Frustrating spins 1/2 on a centred wheel with 11 spokes

All 12 sites have spin s = 1/2. H = Σ J Sᵢ·Sⱼ over 22 bonds:
J = 3 on 1–12, 2–12, 3–12, 4–12, 5–12, 6–12, 7–12, 8–12, 9–12, 10–12, 11–12
J = −1 on 1–11, 3–4, 4–5, 5–6, 8–9, 9–10, 10–11
J = x on 1–2, 2–3, 6–7, 7–8
As x rises from 0, bound the first point x* at which the ground state's total spin changes.

Bounds are rounded outwards (lower ones down, upper ones up), and the intercepts and slopes of the states' lines are rounded up. Percentages come from the printed bounds.

Write H = A + xB. For x ≤ 0, Lieb–Mattis applies to the sublattices {1…11} and {12}, of spins 11×1/2 = 11/2 and 1/2, so S = 5. Let E be the lowest energy with S = 5, and F that of the other 6 sectors. Certified diagonalization (<0.1 s) gives, at x = 0:
S | multiplets | energy ≥ | slope ⟨B⟩ ≤
1 | 297 | −5.501 | −0.769
2 | 275 | −7.001 | −0.998
3 | 154 | −8.501 | −1.224
4 | 54 | −10.001 | −0.225
5 | 11 | −11.501 | 1.001
6 | 1 | 6.499 | 1.001
The one sector left out has energy ≥ −4.001.

Split B into solvable pieces, with S(…) summing spins:
  S₂·S(1,3) ≥ −(1/2)×(1 + 1) = −1; likewise S₇·S(6,8)
So B ≥ −2×1 = −2. By Weyl, F ≥ −10.001 − 2x while E's state at x = 0 gives E ≤ −11.499 + 1.001x, so x* ≥ 1.498/3.001 ≥ 0.499.

E and F are concave, so they lie above their chords and below their states' lines ⟨A⟩ + x⟨B⟩. The spin holds while one of E's lines is under F's chords, and has changed once one of F's lines is under E's chords. A coarse scan first finds the spin changed at x = 1.5, so start there.
x = 1.5: E ≥ −10.001 with line −11.499 + 1.001x, and F ≥ −11.254 (S = 3) with line −8.315 − 1.958x.
  −11.499 + 1.001x minus F's chord is −1.498 at 0 and 1.2565 at 1.5, so x* ≥ 1.5×1.498/2.7545 ≥ 0.81.
  −8.315 − 1.958x minus E's chord is 3.186 at 0 and −1.251 at 1.5, so x* ≤ 1.5×3.186/4.437 ≤ 1.08.
x = 1: E ≥ −10.501 with line −11.499 + 1.001x, and F ≥ −10.394 (S = 4) with line −9.932 − 0.46x.
  [0, 1] is safe: at worst, at 1, −10.498 < −10.394.
  −11.499 + 1.001x minus F's chord is −0.104 at 1 and 1.2565 at 1.5, so x* ≥ 1 + 0.5×0.104/1.3605 ≥ 1.038.
  −9.932 − 0.46x minus E's chord is 0.109 at 1 and −0.621 at 1.5, so x* ≤ 1 + 0.5×0.109/0.73 ≤ 1.075.
x = 1.1: E ≥ −10.401 with line −11.499 + 1.001x, and F ≥ −10.475 (S = 3) with line −8.343 − 1.936x.
  −11.499 + 1.001x minus F's chord is −0.104 at 1 and 0.0771 at 1.1, so x* ≥ 1 + 0.1×0.104/0.1811 ≥ 1.057.
x = 1.07: E ≥ −10.4301 with line −11.4999 + 1.0001x, and F ≥ −10.426 (S = 4) with line −9.9293 − 0.4641x.
  [1, 1.07] is safe: at worst, at 1.07, −10.429 < −10.426.
  −11.4999 + 1.0001x minus F's chord is −0.003793 at 1.07 and 0.07521 at 1.1, so x* ≥ 1.07 + 0.03×0.003793/0.079003 ≥ 1.0714.
  −9.9293 − 0.4641x minus E's chord is 0.004213 at 1.07 and −0.03881 at 1.1, so x* ≤ 1.07 + 0.03×0.004213/0.043023 ≤ 1.0730.

So 1.0714 ≤ x* ≤ 1.0730. The width is 0.15% of the lower end, and Weyl's bound reached 47% of that end. To first order in x, S = 4 would cross at (−10.001 + 11.501)/(1.001 + 0.225) ≈ 1.22. Classical spins start to cant near 1.07. Further diagonalization finds a ground state with S = 3 at x = 1.08, 1.5, 2, 3, 5 and 10.